Grand potential of free fermions on the edge-decorated diamond lattice at T = 1/4

The infinite edge-decorated diamond lattice has sites A to F in each cell (r₁,r₂,r₃). The bonds are A–B, A–F(0,0,−1), B–C, B–D, B–E(−1,0,0), C–F(0,−1,0), D–F, E–F and their translates, where a bare letter means cell 0. Spinless fermions hop with the one-particle matrix h, whose elements are −1 on every bond, with site energies 0 on A, C, D, E and 2 on B, F measured from the chemical potential. With Boltzmann's constant 1, bound W = 1/3 − T ln 2 − Ω, where Ω is the grand potential per site.

Bounds are rounded outwards (lower ones down, upper ones up), and the gaps between them come from the printed numbers.

Over h's eigenvalues ε, Ω = ⟨ε⟩/2 − T⟨ln 2cosh(ε/2T)⟩. So W is the mean of g(x) = (1/4) ln cosh(2√x) over the spectrum of x = h². As a sum of T ln(1 + x/ν²) over Matsubara frequencies ν, g has derivatives of alternating sign. The absolute entries of h map the site weights (1, 2, 1, 1, 1, 2) to (4, 8, 4, 4, 4, 8), at most 4 times as much, so x ≤ 16.

Summing the squares in a row of hᵏ gives the diagonal of h²ᵏ.
At A, C, D and E, h²: 2×1² = 2; h⁴: 3×2² + 6×1² = 18; h⁶: 2×9² + 4² + 6×2² + 6×1² = 208; h⁸: 2×28² + 18² + 6×10² + 6×4² + 18×1² = 2606.
At B and F, h²: 2² + 4×1² = 8; h⁴: 8² + 4×2² + 4×1² = 84; h⁶: 24² + 4×9² + 4×4² + 12×1² = 976; h⁸: 84² + 4×28² + 4×20² + 12×4² + 12×1² = 11996.

For k = 0, 1, …, the moments mₖ = ⟨xᵏ⟩ begin 1, 4, 40, 464, 5736, 73584, 968128, 12977920. The means of (16 − x)xᵏ begin 12, 24, 176, 1688, 18192, 209216.

A Gauss, Radau or Lobatto rule replaces the spectrum by a few weighted nodes with the same moments up to order K, fixing none, one or both ends of x's range as nodes. The others are the roots of a polynomial that is orthogonal under the weight which vanishes at those ends. The rule integrates a Hermite interpolant of g, whose remainder has one sign, so rules with a node at 0 give lower bounds and the others upper bounds.
K = 1: Lobatto gives (3/4) g(0) + (1/4) g(16), so W ≥ 0.456.
   Gauss gives g(4), so W ≤ 0.827.
K = 2: Radau gives (3/5) g(0) + (2/5) g(10), so W ≥ 0.563.
   Radau gives (6/7) g(2) + (1/7) g(16) ≈ 0.4583 + 0.2610, so W ≤ 0.720.
K = 3: Lobatto gives (6/11) g(0) + (54/143) g(22/3) + (1/13) g(16) ≈ 0 + 0.4459 + 0.1405, so W ≥ 0.586.
   Gauss, from the roots of 3x² − 38x + 32, gives 0.715003 g((19 − √265)/3) + 0.2850 g((19 + √265)/3) ≈ 0.221 + 0.439, so W ≤ 0.660.
K = 4: Radau, from the roots of 8x² − 137x + 442, gives (107/221) g(0) + 0.30696 g(4.3120) + 0.208882 g(12.8130) ≈ 0 + 0.2655 + 0.3377, so W ≥ 0.603.
   Radau, from the roots of 48x² − 501x + 298, gives 0.6645 g(0.6332) + 0.28865 g(9.804) + (107/2285) g(16) ≈ 0.156 + 0.402 + 0.086, so W ≤ 0.644.
K = 5: Lobatto, from the roots of 149x² − 2180x + 5507, gives 0.4538 g(0) + 0.2885 g(3.247) + 0.2294 g(11.38) + 0.02825 g(16) ≈ 0 + 0.2100 + 0.3472 + 0.0516, so W ≥ 0.608.
   Gauss, from the roots of 107x³ − 2204x² + 10619x − 3964, gives 0.6057 g(0.4070) + 0.2315 g(6.795) + 0.16278 g(13.396) ≈ 0.0996 + 0.2616 + 0.2697, so W ≤ 0.631.
K = 6: Radau, from the roots of 991x³ − 24916x² + 175468x − 285518, gives 0.4219 g(0) + 0.26734 g(2.3222) + 0.189037 g(8.93617) + 0.12172 g(13.884) ≈ 0 + 0.15752 + 0.24979 + 0.20568, so W ≥ 0.612.
   Radau, from the roots of 9997x³ − 178900x² + 710116x − 202610, gives 0.572270 g(0.30895) + 0.215349 g(5.3696) + 0.193286 g(12.217) + 0.0190950 g(16) ≈ 0.075 + 0.212 + 0.304 + 0.035, so W ≤ 0.626.

Gaps are relative to the last row's midpoint, W ≈ 0.617, and some odd K are skipped.
K | W ≥ | W ≤ | gap/W
6 | 0.612 | 0.626 | 2.3%
7 | 0.6143 | 0.6215 | 1.2%
8 | 0.6151 | 0.6192 | 0.66%
10 | 0.6160 | 0.6175 | 0.24%
12 | 0.61635 | 0.61691 | 0.091%
14 | 0.61644 | 0.61664 | 0.032%
These rules and 14 exact moments took 0.9 s. The high-temperature series begins 2 − 40/3 + 7424/45 − 260032/105 ≈ −2323, with growing terms. Over a range of T, K = 8 gives:
T | W ≥ | W ≤
1 | 0.377182 | 0.377184
1/2 | 0.51946 | 0.51967
1/4 | 0.6151 | 0.6192
1/8 | 0.667 | 0.684
1/16 | 0.693 | 0.725

The derivatives of ½√x tanh(√x/2T) and of √x alternate too. At K = 14, the first gives the energy −0.3901 ≤ ⟨H − μN⟩ ≤ −0.3888 per site, hence for the entropy s = (⟨H − μN⟩ − Ω)/T, 0.2651 ≤ s ≤ 0.2712. The second gives −0.416 ≤ Ω ≤ −0.393 at T = 0.